The order of the levels of a one-electron model of Mo

In the continuum in three dimensions, H = −½∇² + V(r) in atomic units, with V(r) = −(1 + 41/(1 + 3.3(e^(1.4r) − 1)))/r. The parameters are round model values. A level's label starts with its number of radial nodes plus ℓ + 1. In what order do the bound levels come, as 42 spin-½ particles fill them, and how short a proof does each step have?

Bounds are rounded outwards (lower ones down, upper ones up), and each staircase's heights away from the curve that it bounds, sometimes with an extra margin. Gaps between levels come from the printed numbers.

At a fixed energy ε, w = √r times the radial function obeys w″ = Qw in the variable ln r, with Q = (ℓ + ½)² + 2r²(V − ε). By Sturm's theorem its zeros count the sector's levels below ε, and raising Q can only remove zeros. So a staircase above Q can prove that one level is below ε, and a staircase below Q that the next is above. The table lists consecutive levels from a validated integration, leaving out the deepest, with the running number of states. It then gives the gap to the next level, between the middles of their intervals and relative to the lower one's binding energy, a separating ε, and the fewest steps found for the two staircases, with at most 60 each and round radii.

level | E between | states | gap | ε | steps
3s | −16.33 and −16.32 | 12 | 18% | – | none found
3p | −13.39 and −13.38 | 18 | 42% | −9 | 17 + 20
3d | −7.770 and −7.769 | 28 | 76% | −5 | 11 + 13
4s | −1.884 and −1.883 | 30 | 42% | – | none found
4p | −1.088 and −1.087 | 36 | 83% | −0.5 | 19 + 13
5s | −0.1821 and −0.1820 | 38 | 41% | – | none found
5p | −0.1070 and −0.1069 | 44 | 34% | −0.09 | 30 + 55
4d | −0.07081 and −0.07080 | 54 | 2.9% | – | none found
6s | −0.06873 and −0.06872 | 56 | 28% | – | none found
6p | −0.04921 and −0.04920 | 62 | – | – | –
In this model the 42 particles leave two places free in 5p.

Two of these pairs of staircases are written out below. On a step of height ±k², let a be k times its length in ln r. Then y = w′/w becomes k(y + k tanh a)/(k + y tanh a) for +k², and k(y − k tan a)/(k + y tan a) for −k². A finite first step starts w at y = k, and the last step adds a zero if it's entered with y < −k. A wall is an infinitely high step, which starts w at zero or ends the count. Each row gives the radius where a step ends, its height (proved in interval arithmetic), a, the new y and the zeros so far. The proof itself uses unrounded a and y.

For 3d < −5, Q = 6.25 − 2r + 10r² − 820r/(33e^(1.4r) − 23), and a staircase above Q must give at least one zero:
r | height | a | y | zeros
0.071 | 6.26 | – | 2.502 | 0
0.115 | 1.83 | 0.6524 | 1.591 | 0
0.155 | 0.18 | 0.1266 | 1.117 | 0
0.195 | −0.88 | 0.2154 | 0.7232 | 0
0.25 | −1.61 | 0.3153 | 0.2609 | 0
0.43 | −2.22 | 0.8080 | −1.097 | 0
0.52 | −1.49 | 0.2320 | −1.759 | 0
0.65 | 0.14 | 0.08349 | −2.840 | 0
0.84 | 3.43 | 0.4749 | −6.276 | 0
1.45 | 19.17 | 2.390 | 4.811 | 1
∞ | wall | – | – | 1

For 4s > −5, Q = 0.25 − 2r + 10r² − 820r/(33e^(1.4r) − 23), and a staircase below Q must give at most three zeros:
r | height | a | y | zeros
0.00155 | 0.12 | – | 0.3464 | 0
0.0041 | −0.09 | 0.2918 | 0.1903 | 0
0.0071 | −0.33 | 0.3154 | 0.002547 | 0
0.011 | −0.63 | 0.3475 | −0.2846 | 0
0.0165 | −1.04 | 0.4135 | −0.8342 | 0
0.0265 | −1.73 | 0.6232 | −3.270 | 0
0.076 | −4.4 | 2.210 | −0.1448 | 1
0.11 | −5.68 | 0.8812 | −3.276 | 1
0.62 | −8.54 | 5.053 | 1.192 | 3
0.8 | −6.29 | 0.6393 | −0.4967 | 3
1 | −3.35 | 0.4084 | −1.460 | 3
1.3 | 0.85 | 0.2419 | −1.989 | 3
∞ | 8.64 | – | k ≈ 2.939 | 3

For 4p < −0.5, Q = 2.25 − 2r + r² − 820r/(33e^(1.4r) − 23), and a staircase above Q must give at least three zeros:
r | height | a | y | zeros
0.0195 | 2.26 | – | 1.503 | 0
0.033 | 0.75 | 0.4556 | 1.076 | 0
0.046 | −0.15 | 0.1286 | 0.7547 | 0
0.058 | −0.93 | 0.2235 | 0.4546 | 0
0.071 | −1.58 | 0.2542 | 0.1170 | 0
0.088 | −2.21 | 0.3191 | −0.3647 | 0
0.11 | −2.95 | 0.3833 | −1.156 | 0
0.225 | −3.77 | 1.389 | 5.225 | 1
0.31 | −6.45 | 0.8139 | 0.7981 | 1
0.73 | −7.37 | 2.325 | 5.366 | 2
1 | −6.14 | 0.7798 | 0.9280 | 2
1.2 | −5.09 | 0.4113 | −0.04760 | 2
1.4 | −4.02 | 0.3091 | −0.6931 | 2
1.6 | −2.96 | 0.2297 | −1.209 | 2
1.9 | −1.41 | 0.2041 | −1.844 | 2
2.3 | 0.6 | 0.1480 | −2.660 | 2
3 | 4.13 | 0.5400 | −4.674 | 2
5.1 | 17.96 | 2.249 | 6.735 | 3
∞ | wall | – | – | 3

For 5s > −0.5, Q = 0.25 − 2r + r² − 820r/(33e^(1.4r) − 23), and a staircase below Q must give at most four zeros:
r | height | a | y | zeros
0.0019 | 0.09 | – | 0.3000 | 0
0.0046 | −0.13 | 0.3188 | 0.1420 | 0
0.0089 | −0.47 | 0.4525 | −0.1738 | 0
0.015 | −0.93 | 0.5034 | −0.7825 | 0
0.025 | −1.64 | 0.6542 | −3.320 | 0
0.071 | −4.22 | 2.144 | −0.03983 | 1
0.105 | −5.61 | 0.9268 | −3.268 | 1
0.24 | −8.67 | 2.434 | −0.3847 | 2
1.35 | −9.94 | 5.446 | 2.744 | 4
1.8 | −6.3 | 0.7221 | 0.2718 | 4
2.3 | −3.93 | 0.4859 | −0.7229 | 4
3.2 | −1.41 | 0.3921 | −1.622 | 4
∞ | 3.18 | – | k ≈ 1.783 | 4